Certified correlations of a spin-(½, ½, 5/2, ½, ½) Heisenberg strip with five sites and one hexagon per cell

Each cell n ∈ ℤ has spins aₙ, bₙ, cₙ, dₙ and fₙ of lengths ½, ½, 5/2, ½ and ½ (ħ = 1), and

H = Σₙ [aₙ·bₙ + fₙ·aₙ₊₁ + aₙ·cₙ + cₙ·aₙ₊₁ + bₙ·dₙ + dₙ·fₙ].

Bound the mean of O = aₙ·cₙ, averaged over n, in every ground state, and then other correlations.

Bounds, including those on probabilities, are rounded outwards (lower ones down, upper ones up). Widths and probabilities come from the printed bounds.

The spectrum of O runs from −1.75 to 1.25. A matrix-product state of bond dimension χ = 48 has energy at most U = −4.3564 per cell. A ground state of H is a trial state for H + tΣₙO, so if that operator's energy is at least L(t), then t⟨O⟩ ≥ L(t) − U.

For t = −1, that operator is the sum of the translates of

K = a₁·b₁ + f₁·a₂ + c₁·a₂ + b₁·d₁ + d₁·f₁.

The lowest sectors of K begin at −2.524 for total spin 1, −3.4644 for 2 and −2.938 for 3. So ⟨O⟩ ≤ (−3.465 + 4.3564)/(−1) ≤ −0.891.

Averaged over translations, any state's density matrix on the consecutive sites b₁, c₁, d₁, f₁, a₂, b₂, c₂, d₂, f₂ (written b₁…f₂) has equal marginals on its first and last four spins. Minimizing the energy over all such matrices, at round values of t picked with hindsight from the optimization below, gives:

t | L(t) | ⟨O⟩
−1 | −3.127 | ≤ −1.229
−0.5 | −3.686 | ≤ −1.340
−0.2 | −4.0877 | ≤ −1.343
0.2 | −4.6723 | ≥ −1.580
0.5 | −5.135 | ≥ −1.558
1 | −5.932 | ≥ −1.576

With t optimized for each side, and shown rounded, the interval closes as follows. Each row rests on separate certificates, which are not printed. At infinite t, H drops out, which leaves a bound on O alone, such as an end of its spectrum. Widths are fractions of the operator's spectral range.

best cluster tried of each length, by L(0) | L(0) | best t (lower, upper) | ⟨O⟩ | width | time
a₁…a₂ | −4.872 | ∞, −0.889 | −1.75 to −0.916 | 28% | 0.3 s
b₁…c₂ | −4.383 | 0.53, −0.358 | −1.569 to −1.322 | 8.2% | 0.5 s
a₁…c₂ | −4.383 | 0.55, −0.366 | −1.565 to −1.330 | 7.8% | 1 s
b₁…f₂ | −4.375 | 0.436, −0.318 | −1.555 to −1.357 | 6.6% | 2 s

Without any U, b₁…f₂ allows −1.75 to 1.25; with U = −3.49999 (χ = 1), −1.75 to −0.402; with U = −3.987 (χ = 2), −1.742 to −0.862.

The same method bounds other means. The last two columns, from the density matrix that gives L(0) and from the trial state, are uncertified.

operator | spectral range | proved on b₁…f₂ | width | at L(0) | trial state
aₙ·bₙ | 1 | −0.301 to −0.176 | 13% | −0.239 | −0.238
aₙ·cₙ | 3 | −1.555 to −1.357 | 6.6% | −1.464 | −1.456
bₙ·dₙ | 1 | −0.580 to −0.377 | 20% | −0.484 | −0.485
bₙ·cₙ | 3 | 0.793 to 1.140 | 12% | 0.995 | 0.993
cₙ·dₙ | 3 | −1.026 to −0.488 | 18% | −0.767 | −0.764
dₙ·aₙ₊₁ | 1 | 0.102 to 0.193 | 9.1% | 0.152 | 0.149
fₙ·bₙ₊₁ | 1 | 0.085 to 0.213 | 13% | 0.161 | 0.157
bₙ·fₙ | 1 | 0.231 to 0.25 | 1.9% | 0.247 | 0.246
dₙ·bₙ₊₁ | 1 | −0.228 to −0.012 | 22% | −0.122 | −0.115

These averages over n have consequences. The spins aₙ and cₙ are entangled for at least some n, as −1.357 < −1.25, the limit for separable states. The spins bₙ and dₙ are entangled for at least some n, as −0.377 < −0.25, and form a singlet with mean probability 62.7 to 83.0%.